Raising a lower bound with dressed operators: two empty orbitals and two lone pairs of 1-azabutadiene with its C1–C2 bond stretched to 2.75 Å

1-azabutadiene (C₃H₅N, SMILES C=CC=N, with its heavy atoms numbered from the left), with its C1–C2 bond stretched from 1.33 to 2.75 Å. It lies in the xy plane. We keep 4 electrons in 4 localized RHF/6-31G orbitals, and freeze the other 26. Filled in the mean field: 1 = sp(C1), 2 = pz(C2). Empty: 3 = pz(C1), 4 = p(C2).

Let a_p and b_p remove an up and a down electron from orbital p, and E_pq = a_p†a_q + b_p†b_q. Then H = Σ h_pq E_pq + ½ Σ (pq|rs) (E_pq E_rs − δ_qr E_ps) is defined by these rounded integrals, with h_pq = h_qp and (pq|rs) = (qp|rs) = (rs|pq). Any others are set to zero. That can drop small repulsion integrals, apart from their mean field, which we add to h. With that and the rounding, this H is only a model of the active space. Energies are in millihartree.
h11 = −1537, h22 = −1290, h33 = −1268, h44 = −1338, h14 = 31, h23 = −7
(11|11) = 599, (11|22) = 232, (11|33) = 509, (11|44) = 311, (22|22) = 498, (22|33) = 184, (22|44) = 480, (33|33) = 602, (33|44) = 240, (44|44) = 600
(12|12) = 3, (13|13) = 58, (14|14) = 50, (23|23) = 6, (24|24) = 27, (34|34) = 5
(11|14) = 88, (11|23) = 22, (22|14) = −63, (22|23) = −31, (33|14) = 90, (33|23) = 32, (44|14) = −72, (44|23) = −25
(12|13) = 7, (12|24) = −7, (12|34) = 2, (13|34) = 16, (14|23) = 13, (24|34) = −2

E₀ is the lowest energy of this finite-basis H for N↑ = 2 up and N↓ = 2 down electrons. Write u_p = a_p†a_p and d_p = b_p†b_p for the occupations. ⟨H⟩ is linear in the moments, the expectation values of normal-ordered products, which make up the reduced density matrices (RDMs). As H is real, we can take the state to be real, so that a product and its adjoint have the same moment. We also average every state over exchanging up and down, so that ⟨d1⟩ = ⟨u1⟩ and so on. Minimizing ⟨H⟩ over all values of the moments that meet a chosen set of necessary conditions is a semidefinite program, and gives a lower bound (the variational 2-RDM method, or bootstrap).

The N-representability conditions that we impose are:
- Sum rules: ⟨(N↑ − 2)X⟩ = ⟨(N↓ − 2)X⟩ = 0, where X is 1, a_p†a_q or b_p†b_q.
- The square O†O has ⟨O†O⟩ ≥ 0 for every real combination O of the operators in a chosen basis, so that their moment matrix ⟨A†B⟩ is positive semidefinite. It has a block for each way of changing N↑ and N↓, up to exchanging them: a†a (with b†b and 1), a†b, aa, ba, a†a†, a†b†, a and a†. Complete blocks give the P (pair), Q (hole pair) and G (particle–hole) conditions.

For a cubic operator O, the three-body terms cancel in the anticommutator {O†, O} = O†O + OO†, which we take as its square. So ⟨{O†, O}⟩ ≥ 0 is one more condition on the same moments (Erdahl). Cubic operators in the basis get blocks of their own, with entries ⟨{A†, B}⟩. The blocks are a†aa (with b†ba) and b†aa, which if complete give the T2 condition, and aaa and baa, which give T1.

This H is small enough to diagonalize, so we do that first. To make a trial state, we take the main kets of the exact lowest state, and optimize and round their amplitudes. This trial state, which we don't normalize, gives an upper bound. In its kets, pq creates the singlet pair a_p†b_q† + a_q†b_p†, and pp creates a_p†b_p†.
ψ = 100|14 23⟩ − 93|11 23⟩ − 91|11 22⟩ + 42|13 24⟩ + 21|14 22⟩ + 14|23 44⟩ + 10|11 33⟩ + 9|22 33⟩ + 8|11 44⟩ + 7|22 44⟩ − 5|14 33⟩ − 5|33 44⟩
Its energy is U ≈ −3695.122. The orbitals hold 1.44, 1.16, 0.84 and 0.56 electrons. By the gap we mean U minus the lower bound, and by a gain or loss a rise or fall of the lower bound. We also use E₀ to judge our progress and decide when to stop.

We start with every linear and quadratic operator in the basis. The bound is then −3702.56.

The solver's cost grows with the size of the moment matrix, so here we add dressed operators: fixed combinations of up to 7 terms, each of which takes only one row. To find candidates, we take the matrix that each cubic block would have if it were complete, as 1 − θ times its value at the minimizer plus θ times its value in ψ. We search it for small submatrices with a negative eigenvalue, and round the lowest eigenvectors of the most promising. There are three ways to use each: imposing only its own square, adding it to the basis as one operator, so that it can mix with the others in its block, and adding each of its terms separately. Each way includes the one before. At each step we try each candidate as one operator, and keep the one that gains most. Afterwards we compare the three ways for the winner and a random sample of the others. Choices are made before rounding, and ties or very near ties are broken arbitrarily. Gains, losses and computed bounds follow from the rounded gaps, so a very small gain or loss shows as zero. Moments, matrix entries, weights and other diagnostics are each rounded from unrounded values, so they can disagree in the last digits, or show as zero when small. Numbers are computed in floating point unless they are called proved. Proved bounds are rounded outwards, and the windows between them come from the printed numbers. By the minimizer we mean the optimal moments, taken near their analytic centre if they aren't unique.

The dual solution is a certificate: it writes ⟨H⟩ as the bound plus nonnegative terms, such as weighted squares. A term's slack is its value in ψ, so the slacks add up to the gap and show where the bound, or ψ, falls short. In a tight certificate, an operator's square can therefore have a large weight only if the operator nearly annihilates ψ. A certificate's split into squares isn't unique, so squares that we quote in different places can come from different splits. If a square averages to −v at the minimizer, forcing it up to zero should raise the bound by about kv²/2, where k is its stiffness. A new operator often gains more than that, since it allows other squares too. One extra solve gives the stiffness of every square: 1/k = gᵀ(∇²Φ)⁻¹g, where g is the gradient of that average with respect to the independent moments, and Φ = −μ Σ log det is the interior-point solver's barrier, summed over the blocks and scalar inequalities, at the central path's point with μ = gap/200.

Step 1. The gap is 7.44. We try 16 candidates, and show 5.
Slack in each block or other part of the certificate, leaving out any that rounds to zero: a†a 3.5, a†b 1.0, aa 0.2, ba 1.0, a†a† 0.2, a†b† 1.5.
Terms with most slack, taking at most one from each block: the square of u3 + d3 + 0.94 u1 − 2.05 + … with weight 256 has 0.8; the square of a2†b3 − 0.4 a1†b4 + 0.28 a1†b1 − 0.26 a4†b1 + … with weight 48 has 0.7.
The off-diagonal moments that lower the minimizer's energy most, relative to ψ, are ⟨d1a1†a4⟩ = −0.303 (−0.290 in ψ; coefficient 352 in ⟨H⟩, counting every term with this moment), ⟨d4a1†a4⟩ = 0.058 (0.041 in ψ; coefficient −288 in ⟨H⟩), ⟨a1†b1†b4a4⟩ = −0.10 (−0.06 in ψ; coefficient 100 in ⟨H⟩) and ⟨a2†b3†b2a3⟩ = 0.18 (0.36 in ψ; coefficient 12 in ⟨H⟩).
The minimizer has ⟨u3⟩ = 0.406 (0.422 in ψ) and ⟨u2a1†a4⟩ = −0.198 (−0.178 in ψ; coefficient −224 in ⟨H⟩). For A = b3†a4a2, B = b4†a4a1 and C = b3†a2a1,
⟨{A†, A}⟩ = ⟨u3⟩ + ⟨u2u4⟩ − ⟨u2d3⟩ − ⟨u3d4⟩ = −0.007
⟨{A†, B}⟩ = −⟨a1†b3†b4a2⟩ = 0.019, ⟨{B†, B}⟩ = ⟨u4⟩ + ⟨u1u4⟩ − ⟨u1d4⟩ − ⟨u4d4⟩ = 0.02
⟨{A†, C}⟩ = −⟨u2a1†a4⟩ + ⟨d3a1†a4⟩ = 0.052, ⟨{B†, C}⟩ = −⟨a2†b4†b3a4⟩ = −0.02, ⟨{C†, C}⟩ = ⟨u3⟩ + ⟨u1u2⟩ − ⟨u1d3⟩ − ⟨u2d3⟩ = 0.21
So O = A − 0.5B − 0.3C has ⟨{O†, O}⟩ = −0.039, against 0.0035 in ψ.
θ | O | ⟨{O†, O}⟩ | in ψ | k | kv²/2 | gain from its square | as one operator | as separate terms
0 | b3†b4a2 + 0.3 b3†b1a2 + 0.2 b2†b1a2 − 0.1 a3†a2a1 − 0.1 a3†a4a2 − 0.1 b3†b2a1 | −0.048 | 0.030 | 1000 | 1.2 | 0.96 | 0.96 | 1.04
0.7 | b4†b3a3 + 0.3 b1†b3a3 + 0.2 b2†b1a3 + 0.1 b1†b2a3 − 0.1 b4†b2a2 + 0.1 b4†b2a3 | −0.036 | 0.0010 | 1800 | 1.2 | 1.00 | 1.00 | 1.38
0.7 | b3†a4a2 − 0.4 b3†a2a1 + 0.1 b3†a3a1 | −0.030 | 0.0016 | 2000 | 0.90 | 0.88 | 0.88 | 1.37
0 | b3†a4a2 − 0.5 b4†a4a1 − 0.3 b3†a2a1 | −0.039 | 0.0035 | 2100 | 1.6 | 1.56 | 1.56 | 1.93
0 | b3a3a1 + 0.3 b3a4a3 + 0.2 b3a4a2 | −0.032 | 0.0054 | 2100 | 1.1 | 1.13 | 1.13 | 1.37
We keep b3†a4a2 − 0.5 b4†a4a1 − 0.3 b3†a2a1. To see why b3†a4a2 and b3†a2a1 go together, note that b3†a4a2|14 22⟩ = −b3†a2a1|11 22⟩. These kets have amplitudes 21 and −91 in ψ, so they cancel in b3†a4a2 − 0.23 b3†a2a1. Its square averages to 0.0049 in ψ, against 0.011 for b3†a4a2 alone.

Step 2. The gap is 5.88. We try 14 candidates, and show 6.
The minimizer has ⟨u1d2⟩ = 0.555 (0.51 in ψ), ⟨u2u4⟩ = 0.205 (0.186 in ψ), ⟨u2⟩ = 0.596, ⟨u1u2⟩ = 0.39, ⟨u1d4⟩ = 0.240, ⟨u2d4⟩ = 0.05 and ⟨a1†b4†b1a4⟩ = 0.215. For O = b2†b4a1 − 0.5 b2†b1a4,
⟨{O†, O}⟩ = [⟨u2⟩ − ⟨u1d2⟩ + ⟨u1d4⟩ − ⟨u2u4⟩] + 0.25[⟨u2⟩ − ⟨u1u2⟩ + ⟨u1d4⟩ − ⟨u2d4⟩] − ⟨a1†b4†b1a4⟩ = 0.076 + 0.099 − 0.215 = −0.040, against 0.0074 in ψ.
θ | O | ⟨{O†, O}⟩ | in ψ | k | kv²/2 | gain from its square | as one operator | as separate terms
0 | a1†a3a2 + 0.8 b1†b3a2 + 0.8 b1†b3a3 − 0.7 b1†b2a2 + 0.3 b1†b2a3 − 0.1 a3†a2a1 − 0.1 b4†b3a2 | −0.088 | 0.033 | 150 | 0.58 | 0.45 | 0.45 | 1.37
0.7 | b2†b4a1 − 0.6 b2†b1a4 − 0.1 b3†b4a4 | −0.044 | 0.0035 | 1400 | 1.4 | 0.86 | 0.86 | 0.90
0 | b2†b4a1 − 0.5 b2†b1a4 | −0.040 | 0.0074 | 1100 | 0.88 | 0.62 | 0.62 | 0.75
0 | b1†a2a1 − 0.5 b4†a4a2 + 0.4 b1†a3a1 + 0.4 b1†a4a2 − 0.4 b4†a3a1 + 0.3 b1†a4a3 | −0.088 | 0.0027 | 650 | 2.5 | 1.53 | 1.53 | 2.00
0.7 | b1†a2a1 − 0.5 b4†a4a2 + 0.4 b1†a3a1 − 0.4 b4†a3a1 + 0.3 b1†a4a2 + 0.3 b1†a4a3 | −0.084 | 0.0025 | 680 | 2.4 | 1.41 | 1.41 | 2.00
0.7 | b1a4a3 + 0.5 b4a3a1 − 0.4 b1a4a2 + 0.4 b4a4a2 + 0.3 b1a2a1 − 0.3 b1a3a1 | −0.084 | 0.0025 | 680 | 2.4 | 1.41 | 1.41 | 2.00
We keep b1†a2a1 − 0.5 b4†a4a2 + 0.4 b1†a3a1 + 0.4 b1†a4a2 − 0.4 b4†a3a1 + 0.3 b1†a4a3. Note that b1†a2a1|14 23⟩ = b4†a4a2|14 23⟩ and b1†a2a1|13 24⟩ = −b4†a4a2|14 23⟩. In ψ, |14 23⟩ and |13 24⟩ have amplitudes 100 and 42, so they cancel in b1†a2a1 − 0.58 b4†a4a2. Its square averages to 0.0014 in ψ, against 0.13 for b1†a2a1 alone.

Step 3. The gap is 4.35. We try 13 candidates, and show 4.
Terms with most slack: the square of a2†b3 − 0.46 a4†b1 − 0.39 a4†b4 + 0.24 a1†b1 + … with weight 54 has 0.7; the square of b3a1 + b1a3 + 0.73 b4a3 + 0.73 b3a4 + … with weight 19 has 0.6.
Off the diagonal, the energy is lowered most by ⟨d2a2†a3⟩ = 0.237 (0.207 in ψ; coefficient −124 in ⟨H⟩), ⟨a1†b1†b3a3⟩ = −0.038 (−0.015 in ψ; coefficient 116 in ⟨H⟩), ⟨a1†b1†b4a4⟩ = −0.077 (−0.057 in ψ; coefficient 100 in ⟨H⟩) and ⟨d3a2†a3⟩ = −0.043 (−0.031 in ψ; coefficient 128 in ⟨H⟩).
The minimizer has ⟨u2d2⟩ = 0.219 (0.16 in ψ), ⟨u2u3⟩ = 0.007 (0.032 in ψ), ⟨u2⟩ = 0.601, ⟨u4⟩ = 0.26, ⟨u2d3⟩ = 0.369, ⟨u3u4⟩ = 0.10, ⟨u3d4⟩ = 0.17, ⟨u4d4⟩ = 0.02 and ⟨a2†b4†b2a4⟩ = −0.096. For O = b2†a3a2 + 0.5 b4†a4a3,
⟨{O†, O}⟩ = [⟨u2⟩ + ⟨u2u3⟩ − ⟨u2d2⟩ − ⟨u2d3⟩] + 0.25[⟨u4⟩ + ⟨u3u4⟩ − ⟨u3d4⟩ − ⟨u4d4⟩] + ⟨a2†b4†b2a4⟩ = 0.020 + 0.043 − 0.096 = −0.033, against 0.0079 in ψ.
θ | O | ⟨{O†, O}⟩ | in ψ | k | kv²/2 | gain from its square | as one operator | as separate terms
0.7 | d4a3 − 0.9 d3a3 + 0.8 d1a3 − 0.8 d2a3 − 0.7 b4†b3a4 | −0.10 | 0.023 | 42 | 0.21 | 0.21 | 0.21 | 0.22
0 | b3†a3a2 + 0.8 b4†a4a2 + 0.4 b1†a4a2 − 0.3 b4†a2a1 + 0.3 b4†a3a1 | −0.078 | 0.0044 | 130 | 0.40 | 0.29 | 0.29 | 1.04
0 | b2†a3a2 + 0.5 b4†a4a3 | −0.033 | 0.0079 | 1100 | 0.60 | 0.37 | 0.37 | 0.41
0 | b3a4a1 − 0.8 b4a3a1 − 0.4 b1a3a1 − 0.3 b4a4a2 − 0.3 b4a4a3 | −0.078 | 0.0044 | 130 | 0.40 | 0.29 | 0.29 | 0.51
We keep b2†a3a2 + 0.5 b4†a4a3.

Step 4. The gap is 3.98. We try 16 candidates, and show 4.
Slack by part: a†a 1.53, a†b 0.55, ba 0.79, a†b† 0.62, b†aa 0.49.
The minimizer has ⟨u1⟩ = 0.739 (0.719 in ψ) and ⟨u1d4⟩ = 0.213 (0.242 in ψ). For A = b1a4a1 and B = b2a4a2,
⟨{A†, A}⟩ = 1 − 2⟨u1⟩ − ⟨u4⟩ + ⟨u1u4⟩ + ⟨u1d1⟩ + ⟨u1d4⟩ = −0.003
⟨{A†, B}⟩ = ⟨a1†b1†b2a2⟩ = 0.010, ⟨{B†, B}⟩ = 1 − 2⟨u2⟩ − ⟨u4⟩ + ⟨u2u4⟩ + ⟨u2d2⟩ + ⟨u2d4⟩ = 0.004
So O = A − 0.7B has ⟨{O†, O}⟩ = −0.015, against 0.0042 in ψ.
θ | O | ⟨{O†, O}⟩ | in ψ | k | kv²/2 | gain from its square | as one operator | as separate terms
0 | b3†b4a1 − 0.6 b3†b4a4 + 0.5 b2†b1a1 + 0.5 b3†b1a1 − 0.5 b3†b1a4 + 0.2 b1†b4a2 | −0.060 | 0.0093 | 160 | 0.29 | 0.22 | 0.22 | 0.40
0 | b3†a4a1 + 0.9 b4†a3a1 − 0.7 b4†a2a1 + 0.7 b4†a4a2 + 0.6 b1†a4a2 − 0.6 b2†a4a1 | −0.11 | 0.013 | 79 | 0.48 | 0.42 | 0.47 | 1.20
0.7 | b4a3a1 + 0.9 b1a3a1 + 0.8 b4a4a3 + 0.7 b4a4a2 | −0.054 | 0.0015 | 100 | 0.15 | 0.14 | 0.14 | 0.20
0 | b1a4a1 − 0.7 b2a4a2 | −0.015 | 0.0042 | 2600 | 0.29 | 0.30 | 0.30 | 0.32
We keep b3†a4a1 + 0.9 b4†a3a1 − 0.7 b4†a2a1 + 0.7 b4†a4a2 + 0.6 b1†a4a2 − 0.6 b2†a4a1.

Step 5. The gap is 3.51. We try 15 candidates, and show 5.
The minimizer has ⟨u1u2⟩ = 0.41 (0.36 in ψ). For A = b1†b2a2, B = b3†b4a2 and C = b1†b2a3,
⟨{A†, A}⟩ = ⟨u1⟩ − ⟨u1u2⟩ − ⟨u1d2⟩ + ⟨u2d2⟩ = 0.002
⟨{A†, B}⟩ = ⟨a1†a4†a3a2⟩ = −0.030, ⟨{B†, B}⟩ = ⟨u3⟩ − ⟨u2d3⟩ + ⟨u2d4⟩ − ⟨u3u4⟩ = 0.07
⟨{A†, C}⟩ = −⟨d1a2†a3⟩ + ⟨d2a2†a3⟩ = 0.07, ⟨{B†, C}⟩ = 0, ⟨{C†, C}⟩ = ⟨u1⟩ − ⟨u1u2⟩ − ⟨u1d3⟩ + ⟨u2d3⟩ = 0.44
So O = A + 0.3B − 0.1C has ⟨{O†, O}⟩ = −0.019, against 0.0047 in ψ.
θ | O | ⟨{O†, O}⟩ | in ψ | k | kv²/2 | gain from its square | as one operator | as separate terms
0 | b1†b2a2 − 0.5 a4†a3a2 − 0.4 b4†b2a2 + 0.4 b4†b2a3 + 0.3 b3†b4a2 − 0.2 b1†b3a2 | −0.045 | 0.0075 | 370 | 0.37 | 0.26 | 0.26 | 0.33
0 | b1†b2a2 + 0.3 b3†b4a2 − 0.1 b1†b2a3 | −0.019 | 0.0047 | 1100 | 0.20 | 0.10 | 0.10 | 0.21
0.7 | b1†b2a2 + 0.2 b3†b4a2 − 0.1 b1†b2a3 − 0.1 b4†b2a2 | −0.019 | 0.0021 | 1700 | 0.31 | 0.19 | 0.19 | 0.23
0.7 | b2†a4a1 + 0.7 b2†a3a2 + 0.2 b1†a3a1 | −0.022 | 0.0004 | 340 | 0.08 | 0.04 | 0.10 | 0.76
0 | b4a3a2 + b2a4a2 + 0.9 b4a4a1 − 0.5 b1a4a1 − 0.3 b3a2a1 − 0.3 b3a4a2 | −0.082 | 0.0055 | 72 | 0.24 | 0.16 | 0.16 | 0.62
We keep b1†b2a2 − 0.5 a4†a3a2 − 0.4 b4†b2a2 + 0.4 b4†b2a3 + 0.3 b3†b4a2 − 0.2 b1†b3a2. Note that b1†b2a2|14 22⟩ = b1†b3a2|14 23⟩. These kets have amplitudes 21 and 100 in ψ, so they cancel in b1†b2a2 − 0.21 b1†b3a2. Its square averages to 0.0068 in ψ, against 0.013 for b1†b2a2 alone.

Step 6. The gap is 3.25. We try 16 candidates, and show 5.
Terms with most slack: the square of a2†b3 − 0.56 a4†b1 − 0.54 a4†b4 + 0.24 a1†b1 + … with weight 37 has 0.5; the square of b3a1 + b1a3 + 0.75 b4a3 + 0.75 b3a4 + … with weight 14 has 0.36.
Off the diagonal, the energy is lowered most by ⟨u3a1†a4⟩ = −0.079 (−0.070 in ψ; coefficient 296 in ⟨H⟩), ⟨u2a1†a4⟩ = −0.170 (−0.178 in ψ; coefficient −224 in ⟨H⟩), ⟨a1†b1†b4a4⟩ = −0.070 (−0.057 in ψ; coefficient 100 in ⟨H⟩) and ⟨d2a2†a3⟩ = 0.215 (0.207 in ψ; coefficient −124 in ⟨H⟩).
The minimizer has ⟨u1d4⟩ = 0.229 (0.242 in ψ) and ⟨u2⟩ = 0.586 (0.579 in ψ). For A = b4a2a1, B = b1a4a2 and C = b2a3a2,
⟨{A†, A}⟩ = 1 − ⟨u1⟩ − ⟨u2⟩ − ⟨u4⟩ + ⟨u1u2⟩ + ⟨u1d4⟩ + ⟨u2d4⟩ = 0.129
⟨{A†, B}⟩ = −⟨a1†b4†b1a4⟩ = −0.221, ⟨{B†, B}⟩ = 1 − ⟨u1⟩ − ⟨u2⟩ − ⟨u4⟩ + ⟨u1d2⟩ + ⟨u1d4⟩ + ⟨u2u4⟩ = 0.331
⟨{A†, C}⟩ = −⟨a1†b4†b2a3⟩ = 0.008, ⟨{B†, C}⟩ = ⟨a1†b4†b3a2⟩ = −0.029, ⟨{C†, C}⟩ = 1 − 2⟨u2⟩ − ⟨u3⟩ + ⟨u2u3⟩ + ⟨u2d2⟩ + ⟨u2d3⟩ = 0.00
So O = A + 0.7B + 0.6C has ⟨{O†, O}⟩ = −0.033, against 0.0024 in ψ.
θ | O | ⟨{O†, O}⟩ | in ψ | k | kv²/2 | gain from its square | as one operator | as separate terms
0 | b2†b4a1 − 0.6 b2†b1a4 − 0.1 b3†b4a1 | −0.019 | 0.0047 | 670 | 0.12 | 0.10 | 0.10 | 0.17
0.7 | b2†b4a1 + 0.6 a3†a4a1 − 0.6 b2†b1a4 − 0.3 b3†b4a1 + 0.1 u4a3 − 0.1 d4a3 | −0.036 | 0.0035 | 260 | 0.17 | 0.13 | 0.13 | 0.27
0.7 | b2†b4a1 + 0.7 a3†a4a1 − 0.6 b2†b1a4 − 0.4 b3†b4a1 | −0.041 | 0.0072 | 260 | 0.22 | 0.16 | 0.16 | 0.26
0.7 | b4†a4a3 − 0.9 b1†a3a1 + 0.7 b2†a4a1 + 0.5 b3†a3a2 + 0.4 b1†a2a1 − 0.4 b2†a3a2 | −0.070 | 0.0009 | 130 | 0.32 | 0.28 | 0.40 | 1.30
0 | b4a2a1 + 0.7 b1a4a2 + 0.6 b2a3a2 | −0.033 | 0.0024 | 410 | 0.22 | 0.21 | 0.21 | 0.30
We keep b4†a4a3 − 0.9 b1†a3a1 + 0.7 b2†a4a1 + 0.5 b3†a3a2 + 0.4 b1†a2a1 − 0.4 b2†a3a2. Note that (b4†a4a3)†|14 23⟩ = (b1†a3a1)†|14 23⟩ and (b4†a4a3)†|13 24⟩ = −(b1†a3a1)†|14 23⟩. In ψ, |14 23⟩ and |13 24⟩ have amplitudes 100 and 42, so they cancel in the adjoint of b4†a4a3 − 0.58 b1†a3a1. Its square averages to 0.0014 in ψ, against 0.13 for b4†a4a3 alone.

Step 7. The gap is 2.848. We try 14 candidates, and show 5.
Slack by part: a†a 0.94, a†b 0.39, ba 0.58, a†b† 0.23, a†aa 0.18, b†aa 0.53.
The minimizer has ⟨u3d4⟩ = 0.182 (0.209 in ψ) and ⟨a3†b4†b3a4⟩ = 0.164 (0.146 in ψ; coefficient 10 in ⟨H⟩). For A = b3a4a1, B = b4a3a1 and C = b4a2a1,
⟨{A†, A}⟩ = 1 − ⟨u1⟩ − ⟨u3⟩ − ⟨u4⟩ + ⟨u1u4⟩ + ⟨u1d3⟩ + ⟨u3d4⟩ = 0.071
⟨{A†, B}⟩ = ⟨a3†b4†b3a4⟩ = 0.164, ⟨{B†, B}⟩ = 1 − ⟨u1⟩ − ⟨u3⟩ − ⟨u4⟩ + ⟨u1u3⟩ + ⟨u1d4⟩ + ⟨u3d4⟩ = 0.28
⟨{A†, C}⟩ = ⟨a2†b4†b3a4⟩ = 0.02, ⟨{B†, C}⟩ = −⟨a2†a3⟩ + ⟨u1a2†a3⟩ + ⟨d4a2†a3⟩ = 0.01, ⟨{C†, C}⟩ = 1 − ⟨u1⟩ − ⟨u2⟩ − ⟨u4⟩ + ⟨u1u2⟩ + ⟨u1d4⟩ + ⟨u2d4⟩ = 0.18
So O = A − 0.5B − 0.1C has ⟨{O†, O}⟩ = −0.024, against 0.0036 in ψ.
θ | O | ⟨{O†, O}⟩ | in ψ | k | kv²/2 | gain from its square | as one operator | as separate terms
0.7 | b4†b3a4 + 0.9 u4a3 − 0.9 d4a3 + 0.6 b1†b3a1 + 0.5 u1a3 − 0.5 d1a3 | −0.057 | 0.0056 | 27 | 0.044 | 0.059 | 0.059 | 0.123
0 | b3†a3a2 + 0.5 b4†a4a2 | −0.022 | 0.0043 | 370 | 0.090 | 0.100 | 0.269 | 0.580
0 | b3†a3a2 + 0.7 b1†a2a1 | −0.012 | 0.0040 | 2400 | 0.17 | 0.200 | 0.492 | 0.698
0 | b3a4a1 − 0.5 b4a3a1 − 0.1 b4a2a1 | −0.024 | 0.0036 | 350 | 0.10 | 0.115 | 0.115 | 0.115
0 | b3a4a1 + 0.7 b1a4a3 | −0.012 | 0.0040 | 2400 | 0.17 | 0.200 | 0.200 | 0.204
We keep b3†a3a2 + 0.7 b1†a2a1.

Step 8. The gap is 2.356. We try 16 candidates, and show 5.
The minimizer has ⟨u1d3⟩ = 0.259 (0.242 in ψ) and ⟨u3⟩ = 0.413 (0.422 in ψ). For A = b3†a4a1 and B = b1†a2a1,
⟨{A†, A}⟩ = ⟨u3⟩ + ⟨u1u4⟩ − ⟨u1d3⟩ − ⟨u3d4⟩ = −0.002
⟨{A†, B}⟩ = −⟨a1†b4†b2a3⟩ = 0.032, ⟨{B†, B}⟩ = ⟨u1⟩ + ⟨u1u2⟩ − ⟨u1d1⟩ − ⟨u1d2⟩ = 0.15
So O = A − 0.2B has ⟨{O†, O}⟩ = −0.0088, against 0.00067 in ψ.
θ | O | ⟨{O†, O}⟩ | in ψ | k | kv²/2 | gain from its square | as one operator | as separate terms
0.7 | b4†b3a3 + 0.3 b1†b3a3 + 0.2 b2†b1a3 + 0.1 b1†b2a3 + 0.03 b4†b3a2 | −0.013 | 0.0009 | 3100 | 0.26 | 0.241 | 0.319 | 0.529
0 | b4†b3a3 + 0.4 b1†b3a3 + 0.2 b1†b2a3 + 0.2 b2†b1a3 | −0.016 | 0.0032 | 2400 | 0.31 | 0.286 | 0.403 | 0.486
0 | b2†a4a1 − 0.9 b4†a4a3 + 0.8 b2†a3a2 − 0.7 b1†a4a3 + 0.7 b4†a3a1 − 0.6 b1†a4a2 | −0.063 | 0.0011 | 81 | 0.16 | 0.157 | 0.262 | 0.849
0 | b3†a4a1 − 0.2 b1†a2a1 | −0.0088 | 0.00067 | 3400 | 0.13 | 0.119 | 0.209 | 0.360
0 | b3†a4a1 + 0.3 b3†a3a2 | −0.0090 | 0.00059 | 2100 | 0.085 | 0.083 | 0.205 | 0.360
We keep b4†b3a3 + 0.4 b1†b3a3 + 0.2 b1†b2a3 + 0.2 b2†b1a3. Note that (b4†b3a3)†|14 22⟩ = (b1†b3a3)†|11 22⟩. These kets have amplitudes 21 and −91 in ψ, so they cancel in the adjoint of b4†b3a3 + 0.23 b1†b3a3. Its square averages to 0.0075 in ψ, against 0.013 for b4†b3a3 alone.

Step 9. The gap is 1.953. We try 14 candidates, and show 6.
Slack by part: a†a 0.39, a†b 0.26, ba 0.43, a†b† 0.33, a†aa 0.25, b†aa 0.29.
Terms with most slack: the square of b4†b3a3 − 0.99 b1†b2a2 + 0.49 a4†a3a2 + 0.4 b1†b3a3 + … with weight 33 has 0.25; the square of a2†b3 − 0.65 a4†b4 − 0.54 a4†b1 − 0.45 a3†b3 + … with weight 23 has 0.25.
The minimizer has ⟨u1u2⟩ = 0.379 (0.361 in ψ) and ⟨d2a1†a4⟩ = −0.111 (−0.100 in ψ; coefficient −252 in ⟨H⟩). For A = b1†b2a2, B = b4†b2a2, C = b4†b3a2 and D = b1†b3a3,
⟨{A†, A}⟩ = ⟨u1⟩ − ⟨u1u2⟩ − ⟨u1d2⟩ + ⟨u2d2⟩ = 0.0052
⟨{A†, B}⟩ = ⟨a1†a4⟩ − ⟨u2a1†a4⟩ − ⟨d2a1†a4⟩ = 0.0347, ⟨{B†, B}⟩ = ⟨u4⟩ − ⟨u2u4⟩ + ⟨u2d2⟩ − ⟨u2d4⟩ = 0.164
⟨{A†, C}⟩ = ⟨a1†a3†a4a2⟩ = 0.000, ⟨{B†, C}⟩ = ⟨d2a2†a3⟩ − ⟨u4a2†a3⟩ = 0.195, ⟨{C†, C}⟩ = ⟨u4⟩ + ⟨u2d3⟩ − ⟨u2d4⟩ − ⟨u3u4⟩ = 0.47
⟨{A†, D}⟩ = ⟨a2†b2†b3a3⟩ = −0.017, ⟨{B†, D}⟩ = 0, ⟨{C†, D}⟩ = −⟨a1†b2†b3a4⟩ = 0.17, ⟨{D†, D}⟩ = ⟨u1⟩ − ⟨u1u3⟩ − ⟨u1d3⟩ + ⟨u3d3⟩ = 0.18
So O = A − 0.5B + 0.2C − 0.1D has ⟨{O†, O}⟩ = −0.010, against 0.0049 in ψ.
θ | O | ⟨{O†, O}⟩ | in ψ | k | kv²/2 | gain from its square | as one operator | as separate terms
0 | b1†b2a2 − 0.5 b4†b2a2 + 0.2 b4†b3a2 − 0.1 b1†b3a3 | −0.010 | 0.0049 | 1700 | 0.085 | 0.087 | 0.193 | 0.240
0 | b4†a3a2 − 0.7 b2†a3a1 + 0.7 b3†a4a2 − 0.3 b4†a4a1 + 0.2 b1†a4a1 − 0.2 b3†a2a1 | −0.019 | 0.0022 | 720 | 0.13 | 0.116 | 0.123 | 0.193
0.7 | b2†a4a1 − 0.1 b1†a3a1 | −0.0041 | 0.00017 | 7200 | 0.061 | 0.059 | 0.148 | 0.217
0 | b2†a4a1 − 0.1 b4†a2a1 | −0.0036 | 0.0028 | 10000 | 0.065 | 0.069 | 0.106 | 0.227
0.7 | b3a4a1 − 0.5 b4a3a1 − 0.5 b3a3a2 − 0.4 b2a3a2 + 0.1 b4a4a2 | −0.013 | 0.0009 | 1500 | 0.13 | 0.092 | 0.092 | 0.156
0 | b2a3a2 − 0.1 b4a4a3 | −0.0036 | 0.0028 | 10000 | 0.065 | 0.069 | 0.069 | 0.091
We keep b1†b2a2 − 0.5 b4†b2a2 + 0.2 b4†b3a2 − 0.1 b1†b3a3.

Step 10. The gap is 1.760. We try 13 candidates, and show 5.
θ | O | ⟨{O†, O}⟩ | in ψ | k | kv²/2 | gain from its square | as one operator | as separate terms
0.7 | b1†b2a2 + 0.7 a4†a3a2 + 0.2 b3†b4a2 − 0.2 b4†b3a2 − 0.04 b3†b4a3 | −0.0082 | 0.0018 | 960 | 0.032 | 0.032 | 0.039 | 0.101
0.7 | b1†b2a2 + 0.26 a4†a3a2 + 0.2 b3†b4a2 − 0.2 b4†b2a2 − 0.03 b1†b2a3 − 0.03 b3†b4a3 | −0.0033 | 0.00061 | 3400 | 0.019 | 0.022 | 0.041 | 0.117
0 | b2†a4a1 + 0.7 b3†a4a1 − 0.6 b1†a3a1 − 0.4 b1†a4a3 + 0.4 b4†a3a1 − 0.3 b1†a4a2 | −0.016 | 0.0032 | 860 | 0.11 | 0.114 | 0.220 | 0.588
0.7 | b2†a4a1 + 0.9 b3†a4a1 − 0.6 b1†a3a1 + 0.42 b4†a3a1 − 0.4 b1†a4a3 − 0.32 b1†a4a2 − 0.08 b4†a4a2 | −0.019 | 0.0014 | 660 | 0.12 | 0.130 | 0.204 | 0.592
0.7 | b4a4a1 + 0.2 b4a3a2 | −0.0047 | 0.00001 | 3100 | 0.034 | 0.036 | 0.036 | 0.038
We keep b2†a4a1 + 0.7 b3†a4a1 − 0.6 b1†a3a1 − 0.4 b1†a4a3 + 0.4 b4†a3a1 − 0.3 b1†a4a2.

Step 11. The gap is 1.540. We try 15 candidates, and show 6.
θ | O | ⟨{O†, O}⟩ | in ψ | k | kv²/2 | gain from its square | as one operator | as separate terms
0 | b3†a3a2 − 0.7 b4†a4a3 + 0.6 b4†a4a2 + 0.4 b1†a3a1 + 0.2 b1†a4a2 − 0.1 b4†a2a1 | −0.0085 | 0.0013 | 1600 | 0.058 | 0.047 | 0.099 | 0.372
0.7 | b3†a3a2 − 0.7 b4†a4a3 + 0.54 b4†a4a2 + 0.4 b1†a3a1 + 0.2 b1†a4a2 − 0.1 b4†a2a1 | −0.010 | 0.0001 | 2000 | 0.10 | 0.074 | 0.127 | 0.372
0.7 | b4†a4a3 + 0.6 b2†a3a2 − 0.35 b1†a3a1 − 0.15 b1†a4a2 | −0.0056 | 0.00006 | 6500 | 0.10 | 0.087 | 0.168 | 0.300
0 | b3†a4a2 − 0.7 b2†a3a1 + 0.7 b4†a3a2 − 0.6 b3†a2a1 − 0.4 b2†a2a1 | −0.010 | 0.0011 | 1600 | 0.080 | 0.068 | 0.077 | 0.215
0 | b3a4a1 − 0.7 b4a2a1 − 0.6 b4a3a1 − 0.4 b1a4a2 − 0.2 b1a3a1 − 0.1 b4a4a3 | −0.0085 | 0.0013 | 1600 | 0.058 | 0.047 | 0.047 | 0.089
0 | b3a3a1 − 0.7 b4a4a1 − 0.7 b2a4a2 + 0.6 b3a4a3 + 0.4 b2a4a3 | −0.010 | 0.0011 | 1600 | 0.080 | 0.068 | 0.068 | 0.145
We keep b4†a4a3 + 0.6 b2†a3a2 − 0.35 b1†a3a1 − 0.15 b1†a4a2.

Step 12. The gap is 1.372. We try 13 candidates, and show 4.
Terms with most slack: the square of u3 + d3 + 0.95 u1 − 1.94 + … with weight 225 has 0.22; the square of b3a1 + b1a3 − 0.91 b4a2 − 0.91 b2a4 + … with weight 5.7 has 0.18.
The minimizer has ⟨a1†b3†b2a4⟩ = −0.010 (−0.018 in ψ; coefficient 52 in ⟨H⟩) and ⟨a2†a3⟩ = 0.188 (0.176 in ψ; coefficient −28 in ⟨H⟩). For A = b2†a3a1, B = b3†a4a2, C = b2†a4a3 and D = b3†a4a3,
⟨{A†, A}⟩ = ⟨u2⟩ + ⟨u1u3⟩ − ⟨u1d2⟩ − ⟨u2d3⟩ = 0.0114
⟨{A†, B}⟩ = 0, ⟨{B†, B}⟩ = ⟨u3⟩ + ⟨u2u4⟩ − ⟨u2d3⟩ − ⟨u3d4⟩ = 0.011
⟨{A†, C}⟩ = −⟨u3a1†a4⟩ + ⟨d2a1†a4⟩ = −0.0308, ⟨{B†, C}⟩ = −⟨a2†b2†b3a3⟩ = 0.0189, ⟨{C†, C}⟩ = ⟨u2⟩ − ⟨u2d3⟩ − ⟨u2d4⟩ + ⟨u3u4⟩ = 0.162
⟨{A†, D}⟩ = ⟨a1†b3†b2a4⟩ = −0.0096, ⟨{B†, D}⟩ = ⟨u4a2†a3⟩ − ⟨d3a2†a3⟩ = 0.0445, ⟨{C†, D}⟩ = ⟨a2†a3⟩ − ⟨d3a2†a3⟩ − ⟨d4a2†a3⟩ = 0.1771, ⟨{D†, D}⟩ = ⟨u3⟩ + ⟨u3u4⟩ − ⟨u3d3⟩ − ⟨u3d4⟩ = 0.265
So O = A + 0.7B + 0.6C − 0.5D has ⟨{O†, O}⟩ = −0.0075, against 0.0015 in ψ.
θ | O | ⟨{O†, O}⟩ | in ψ | k | kv²/2 | gain from its square | as one operator | as separate terms
0 | b2†a3a1 + 0.7 b3†a4a2 + 0.6 b2†a4a3 − 0.5 b3†a4a3 | −0.0075 | 0.0015 | 1700 | 0.048 | 0.065 | 0.066 | 0.103
0.7 | b2†a4a3 + b3†a4a2 − 0.9 b3†a4a3 + 0.7 b1†a3a2 + 0.7 b2†a3a1 + 0.6 b1†a4a1 | −0.019 | 0.0005 | 230 | 0.042 | 0.045 | 0.105 | 0.249
0 | b2a4a2 + 0.7 b3a3a1 − 0.6 b2a2a1 + 0.5 b3a2a1 | −0.0075 | 0.0015 | 1700 | 0.048 | 0.065 | 0.065 | 0.072
0.7 | b3a2a1 − 0.9 b2a2a1 + 0.9 b3a3a1 − 0.8 b1a3a2 | −0.012 | 0.0003 | 210 | 0.015 | 0.017 | 0.017 | 0.019
We keep b2†a4a3 + b3†a4a2 − 0.9 b3†a4a3 + 0.7 b1†a3a2 + 0.7 b2†a3a1 + 0.6 b1†a4a1.

Step 13. The gap is 1.267. We try 14 candidates, and show 6.
Off the diagonal, the energy is lowered most by ⟨a1†b2†b3a4⟩ = −0.177 (−0.154 in ψ; coefficient 52 in ⟨H⟩), ⟨d2a2†a3⟩ = 0.214 (0.207 in ψ; coefficient −124 in ⟨H⟩) and ⟨a1†b1†b3a3⟩ = −0.022 (−0.015 in ψ; coefficient 116 in ⟨H⟩).
The minimizer has ⟨u2⟩ = 0.588 (0.579 in ψ) and ⟨u1d4⟩ = 0.237 (0.242 in ψ). For A = b4a4a1, B = b2a4a2 and C = b1a4a1,
⟨{A†, A}⟩ = 1 − ⟨u1⟩ − 2⟨u4⟩ + ⟨u1u4⟩ + ⟨u1d4⟩ + ⟨u4d4⟩ = 0.0025
⟨{A†, B}⟩ = ⟨a1†b4†b2a2⟩ = −0.0066, ⟨{B†, B}⟩ = 1 − 2⟨u2⟩ − ⟨u4⟩ + ⟨u2u4⟩ + ⟨u2d2⟩ + ⟨u2d4⟩ = 0.010
⟨{A†, C}⟩ = −⟨a1†a4⟩ + ⟨d1a1†a4⟩ + ⟨d4a1†a4⟩ = 0.0006, ⟨{B†, C}⟩ = ⟨a1†b1†b2a2⟩ = 0.0050, ⟨{C†, C}⟩ = 1 − 2⟨u1⟩ − ⟨u4⟩ + ⟨u1u4⟩ + ⟨u1d1⟩ + ⟨u1d4⟩ = 0.003
So O = A + 0.8B − 0.7C has ⟨{O†, O}⟩ = −0.0066, against 0.0018 in ψ.
θ | O | ⟨{O†, O}⟩ | in ψ | k | kv²/2 | gain from its square | as one operator | as separate terms
0 | b1†b2a2 + 0.3 a4†a3a2 + 0.2 b3†b4a2 − 0.2 b4†b2a2 + 0.2 b4†b3a3 − 0.03 b3†b4a3 | −0.0028 | 0.00089 | 8700 | 0.034 | 0.068 | 0.101 | 0.152
0.7 | b1†b2a2 + 0.3 a4†a3a2 − 0.2 b4†b2a2 + 0.17 b3†b4a2 + 0.08 a1†a3a2 + 0.04 b2†b4a2 + 0.02 b3†b2a1 | −0.0028 | 0.00053 | 9100 | 0.036 | 0.067 | 0.102 | 0.169
0 | b2†a3a1 − 0.8 b4†a3a2 + 0.6 b1†a3a2 − 0.3 b1†a4a1 + 0.2 b2†a4a3 − 0.1 b2†a2a1 | −0.010 | 0.0007 | 2100 | 0.11 | 0.087 | 0.098 | 0.202
0 | b4†a3a2 − 0.8 b2†a3a1 − 0.7 b1†a3a2 | −0.0063 | 0.0018 | 2400 | 0.048 | 0.053 | 0.099 | 0.107
0 | b4a4a1 + 0.8 b2a4a2 − 0.7 b1a4a1 | −0.0066 | 0.0018 | 2400 | 0.052 | 0.053 | 0.053 | 0.056
0 | b2a3a2 + 0.2 b2a4a1 | −0.0016 | 0.00001 | 8100 | 0.010 | 0.015 | 0.015 | 0.015
We keep b1†b2a2 + 0.3 a4†a3a2 − 0.2 b4†b2a2 + 0.17 b3†b4a2 + 0.08 a1†a3a2 + 0.04 b2†b4a2 + 0.02 b3†b2a1.

Step 14. The gap is 1.165. We try 13 candidates, and show 5.
Slack by part: a†a 0.27, a†b 0.15, ba 0.40, a†b† 0.12, a†aa 0.03, b†aa 0.20.
The minimizer has ⟨u1u3⟩ = 0.319 (0.327 in ψ) and ⟨u1d2⟩ = 0.5094 (0.5069 in ψ). For A = b1†a3a2, B = b2†a3a1 and C = b2†a4a3,
⟨{A†, A}⟩ = ⟨u1⟩ − ⟨u1d2⟩ − ⟨u1d3⟩ + ⟨u2u3⟩ = 0.0027
⟨{A†, B}⟩ = −⟨a1†b1†b2a2⟩ = −0.0043, ⟨{B†, B}⟩ = ⟨u2⟩ + ⟨u1u3⟩ − ⟨u1d2⟩ − ⟨u2d3⟩ = 0.0107
⟨{A†, C}⟩ = ⟨a1†b4†b2a2⟩ = −0.0053, ⟨{B†, C}⟩ = −⟨u3a1†a4⟩ + ⟨d2a1†a4⟩ = −0.031, ⟨{C†, C}⟩ = ⟨u2⟩ − ⟨u2d3⟩ − ⟨u2d4⟩ + ⟨u3u4⟩ = 0.161
So O = A + 0.8B + 0.2C has ⟨{O†, O}⟩ = −0.0029, against 0.00025 in ψ.
θ | O | ⟨{O†, O}⟩ | in ψ | k | kv²/2 | gain from its square | as one operator | as separate terms
0 | b4†b3a3 + 0.4 b1†b3a3 + 0.2 b1†b2a3 + 0.2 b2†b1a3 − 0.15 b4†b2a2 − 0.05 b2†b4a3 + 0.03 b4†b3a2 | −0.0015 | 0.0015 | 4900 | 0.006 | 0.003 | 0.013 | 0.065
0.7 | b4†a4a2 + 0.8 b3†a3a2 + 0.6 b1†a4a2 − 0.6 b4†a2a1 + 0.4 b4†a3a1 | −0.0080 | 0.00011 | 1200 | 0.038 | 0.031 | 0.082 | 0.162
0 | b1†a3a2 + 0.8 b2†a3a1 + 0.2 b2†a4a3 | −0.0029 | 0.00025 | 6300 | 0.026 | 0.018 | 0.030 | 0.053
0.7 | b4a3a1 − 0.8 b3a4a1 + 0.6 b1a3a1 + 0.6 b4a4a3 + 0.4 b4a4a2 | −0.0080 | 0.00011 | 1200 | 0.038 | 0.031 | 0.031 | 0.051
0.7 | b4a3a1 + 0.9 b1a3a1 + 0.9 b4a4a3 + 0.72 b4a4a2 | −0.0066 | 0.00029 | 690 | 0.015 | 0.017 | 0.017 | 0.027
We keep b4†a4a2 + 0.8 b3†a3a2 + 0.6 b1†a4a2 − 0.6 b4†a2a1 + 0.4 b4†a3a1.

Step 15. The gap is 1.083. We try 14 candidates, and show 5.
θ | O | ⟨{O†, O}⟩ | in ψ | k | kv²/2 | gain from its square | as one operator | as separate terms
0 | b1†b2a2 − 0.3 b4†b2a2 − 0.2 b1†b3a3 + 0.2 b3†b4a2 + 0.2 b4†b3a2 − 0.1 b1†b2a3 | −0.00074 | 0.0020 | 15000 | 0.004 | 0.004 | 0.026 | 0.044
0 | b2†a3a1 + 0.7 b1†a3a2 + 0.6 b3†a4a2 + 0.4 b2†a4a3 + 0.2 b2†a4a2 + 0.06 b3†a3a1 | −0.0043 | 0.0021 | 3600 | 0.033 | 0.025 | 0.060 | 0.082
0.7 | b4†a3a2 + 0.9 b3†a4a2 + 0.3 b1†a4a1 + 0.2 b2†a4a2 + 0.2 b2†a4a3 − 0.14 b3†a2a1 | −0.0035 | 0.00008 | 4800 | 0.029 | 0.031 | 0.052 | 0.139
0 | b2†a3a1 + 0.7 b1†a3a2 + 0.4 b3†a4a2 + 0.3 b2†a4a3 + 0.1 b2†a4a2 | −0.0029 | 0.00032 | 6500 | 0.027 | 0.020 | 0.048 | 0.064
0 | b2a4a2 − 0.7 b1a4a1 + 0.4 b3a3a1 − 0.3 b2a2a1 + 0.1 b2a3a1 | −0.0029 | 0.00032 | 6500 | 0.027 | 0.020 | 0.020 | 0.026
We keep b2†a3a1 + 0.7 b1†a3a2 + 0.6 b3†a4a2 + 0.4 b2†a4a3 + 0.2 b2†a4a2 + 0.06 b3†a3a1.

Step 16. The gap is 1.023. We try 11 candidates, and show 4.
Terms with most slack: the square of u3 + d3 + u1 − 1.96 + … with weight 209 has 0.24; the square of a1†b3† + a3†b1† − 0.96 a2†b4† − 0.96 a4†b2† + … with weight 5.9 has 0.19.
The minimizer has ⟨u1d3⟩ = 0.235 (0.242 in ψ) and ⟨u1⟩ = 0.7221 (0.7192 in ψ). For A = b1a4a3, B = b4a3a1 and C = b4a4a2,
⟨{A†, A}⟩ = 1 − ⟨u1⟩ − ⟨u3⟩ − ⟨u4⟩ + ⟨u1d3⟩ + ⟨u1d4⟩ + ⟨u3u4⟩ = 0.1234
⟨{A†, B}⟩ = −⟨a1†b4†b1a4⟩ = −0.2108, ⟨{B†, B}⟩ = 1 − ⟨u1⟩ − ⟨u3⟩ − ⟨u4⟩ + ⟨u1u3⟩ + ⟨u1d4⟩ + ⟨u3d4⟩ = 0.3570
⟨{A†, C}⟩ = ⟨a1†b3†b2a4⟩ = −0.011, ⟨{B†, C}⟩ = ⟨a1†a3†a4a2⟩ = −0.002, ⟨{C†, C}⟩ = 1 − ⟨u2⟩ − 2⟨u4⟩ + ⟨u2u4⟩ + ⟨u2d4⟩ + ⟨u4d4⟩ = 0.15
So O = A + 0.6B + 0.1C has ⟨{O†, O}⟩ = −0.0020, against 0.00007 in ψ.
θ | O | ⟨{O†, O}⟩ | in ψ | k | kv²/2 | gain from its square | as one operator | as separate terms
0 | b1†b2a2 − 0.35 b4†b2a2 + 0.2 b3†b4a2 + 0.18 b4†b3a2 − 0.12 b1†b3a3 − 0.05 b1†b2a3 + 0.05 b3†b1a2 | −0.00036 | 0.00084 | 55000 | 0.004 | 0.009 | 0.014 | 0.032
0 | b1†a2a1 − 0.8 b3†a3a2 − 0.6 b4†a4a2 + 0.3 b1†a4a2 − 0.3 b4†a2a1 + 0.3 b4†a3a1 | −0.0045 | 0.0012 | 1900 | 0.019 | 0.018 | 0.060 | 0.184
0 | b1†a2a1 − 0.6 b4†a4a2 − 0.1 b4†a3a1 | −0.0020 | 0.00007 | 27000 | 0.054 | 0.033 | 0.065 | 0.163
0 | b1a4a3 + 0.6 b4a3a1 + 0.1 b4a4a2 | −0.0020 | 0.00007 | 27000 | 0.054 | 0.033 | 0.033 | 0.035
We keep b1†a2a1 − 0.6 b4†a4a2 − 0.1 b4†a3a1.

With 16 dressed operators, the bound is −3696.080 and the gap is 0.958. We stop here to keep the program small. The operators' squares alone would leave a gap of 2.771, and their separate terms (36 operators) would leave 0.816.
For comparison, a greedy search with up to 16 plain operators picks these, with the gap after each: b3†a2a1, b3†a4a2 and b4†a4a1 → 5.51; b2†a2a1 and b3†a3a1 → 4.46; b1†a2a1 and b4†a4a2 → 3.33; b3†a3a2 → 2.688; b2†a3a2 → 2.388; b4†a3a2 → 2.189; b1†a3a2 → 1.862; b2†a3a1 → 1.593; b1†a3a1, b1†a4a3, b4†a2a1 and b4†a3a1 → 1.039.

Completing every cubic block would leave a gap of 0.376.

The sum-of-squares certificate for the conditions that we chose, rounded to rational numbers and verified in exact arithmetic, proves E₀ ≥ −3696.081. These are some of its main squares:
weight | operator | slack
209 | d1 + u1 + 0.99 d3 − 1.94 + … | 0.23
179 | b3a3 + 0.18 b4a4 + 0.18 b1a1 + 0.11 b2a2 + … | 0.07
137 | b4a4 + 0.16 b2a2 + 0.14 b1a1 + … | 0.12
6.5 | a1†b3† + a3†b1† − 0.94 a2†b4† − 0.94 a4†b2† + … | 0.20
74 | b3†a3a2 + 0.72 b1†a2a1 + 0.6 b2†a4a1 − 0.33 b1†a4a2 + … | 0.02
48 | b3†a4a1 + 0.62 b4†a3a1 + 0.4 b2†a4a1 − 0.36 b4†a4a3 + … | 0.06

With the trial state, we have proved −3696.081 ≤ E₀ ≤ −3695.122, a window of 0.959. Our earlier diagonalization gave E₀ ≈ −3695.137, so the lower bound is off by 0.944 and the upper by 0.015.